12 particles with the Coulomb repulsion 1/r in a periodic 3D cell

12 identical classical particles lie in a periodic cell of volume 12, which is a 1 : 1 : 2 box. They and their images interact by v(r) = 1/r, in a uniform neutralizing background. Enclose e₀, the least value of the energy per particle e.

Bounds, including those on the frustration, are rounded outwards (lower ones down, upper ones up). Gaps come from the printed bounds.

The edges are 1.817, 1.817, 3.634, and the wave exp(2πik·x) with indices (n₁ n₂ n₃) has k² = q/13.208, where q = 4n₁² + 4n₂² + n₃². Take Ewald's split v = s + w with s = erfc(√π r)/r, and let a hat denote the Fourier transform. Then e = b + ½ Σ s(r) + ½ Σ m ŵ(k). The first sum is over a particle's partners and images, averaged over particles, and the second over k ≠ 0, with m = |Σ exp(2πik·x)|²/144. The constant is b = [−ŝ(0) − w(0)]/2 = −1.5. Both sums are nonnegative, and a particle's own images give 5.77×10⁻⁶, so e₀ ≥ −1.5000.

A Bravais lattice fits if its reciprocal basis has integer indices with determinant ±12. The best found are:
basis | q | first three r (partners) | ½ Σ s | ½ Σ m ŵ | e, at most
(0 2 0) (1 1 3) (1 1 −3) | 16, 17, 17 | 1.092 (8), 1.211 (2), 1.285 (4) | 0.0266980195 | 0.0291928562 | −1.444109124
(1 0 3) (1 −1 −3) (1 1 −3) | 13, 17, 17 | 1.06 (4), 1.092 (4), 1.211 (2) | 0.02919 | 0.03313 | −1.43768
(1 1 2) (1 −1 −3) (1 −1 3) | 12, 17, 17 | 0.981 (4), 1.23 (4), 1.285 (6) | 0.03478 | 0.03824 | −1.4269
(1 0 3) (1 0 −3) (1 −2 0) | 13, 13, 20 | 0.909 (2), 1.183 (8), 1.211 (2) | 0.0375 | 0.0398 | −1.4227
None of 304 numerical descents beats the first.

Following Delsarte and Yudin, move a function g(x) = Σ g_k cos(2πk·x)/12 from the first sum to the second. Both stay nonnegative if g lies below s summed over images and g_k ≥ −ŵ(k), and the bound rises by [g₀ − g(0)]/2. Linear programs find g, and Taylor bounds on boxes prove the inequality. Gaps are relative to the 0.0559 between b and the upper bound. Unused waves have g_k = 0, so their ½ Σ m ŵ is dropped, which is listed for the best trial on the same scale. The relaxed (dual) optimum can give an unused wave an impossible m ≤ −0.002, and the first with k² < 5.5 is named.
q up to | waves | lower bound | gap | dropped | violated | seconds
4 | 8 | −1.4964 | 94% | 52% | m(1 0 1) = −0.52 | 0.2
9 | 38 | −1.4740 | 53% | 52% | m(1 0 3) = −0.032 | 0.2
16 | 60 | −1.4620 | 32% | 31% | m(2 1 0) = −0.026 | 0.3
32 | 186 | −1.4441390 | 0.053% | under 0.1% | – | 0.8 (second of two passes)
48 | 352 | −1.44411656 | 0.013% | under 0.1% | – | 0.7
64 | 512 | −1.444109200 | 0.00014% | under 0.1% | – | 0.5 (second of two passes)
So −1.444109200 ≤ e₀ ≤ −1.444109124. The smallest gaps also reflect the solver's tolerance, which tightens from row to row.

Some waves of the best certificate, with m averaged over those related by symmetry (uncertified; 0 means zero within the solvers' tolerance):
indices | number | q | k | ŵ | ŵ + g_k | m, relaxed | m, trial
(0 0 1) | 2 | 1 | 0.275 | 3.31 | 3.30 | 0 | 0
(0 0 2) | 2 | 4 | 0.550 | 0.406 | 0.379 | 0 | 0
(1 0 0) | 4 | 4 | 0.550 | 0.406 | 0.370 | 0 | 0
(1 0 1) | 8 | 5 | 0.615 | 0.256 | 0.219 | 0 | 0
(1 0 2) | 8 | 8 | 0.778 | 0.0784 | 0.0467 | 0 | 0
(1 1 0) | 4 | 8 | 0.778 | 0.0784 | 0.0416 | 0 | 0
(0 0 3) | 2 | 9 | 0.825 | 0.0549 | 0.0352 | 0 | 0
(1 1 1) | 8 | 9 | 0.825 | 0.0549 | 0.0221 | 0 | 0
(1 1 2) | 8 | 12 | 0.953 | 0.0202 | 1.7×10⁻⁵ | 0 | 0
(1 0 3) | 8 | 13 | 0.992 | 0.0147 | 3.9×10⁻⁶ | 0 | 0
(0 0 4) | 2 | 16 | 1.101 | 0.00584 | 0.0026 | 0 | 0
(2 0 0) | 4 | 16 | 1.101 | 0.00584 | 0 | 1 | 1
(1 1 3) | 8 | 17 | 1.135 | 0.00434 | 0 | 1 | 1
(2 0 1) | 8 | 17 | 1.135 | 0.00434 | 2.0×10⁻⁵ | 0 | 0
(1 0 4) | 8 | 20 | 1.231 | 0.00181 | 3.9×10⁻⁵ | 0 | 0
(2 0 2) | 8 | 20 | 1.231 | 0.00181 | 0.00055 | 0 | 0
(2 1 0) | 8 | 20 | 1.231 | 0.00181 | 1.1×10⁻⁶ | 0 | 0
(2 1 1) | 16 | 21 | 1.261 | 0.00136 | 1.1×10⁻⁵ | 0 | 0

The infinite bcc crystal has e = −1.444230752. This cell provably frustrates it, by between 0.000121 and 0.000122 per particle.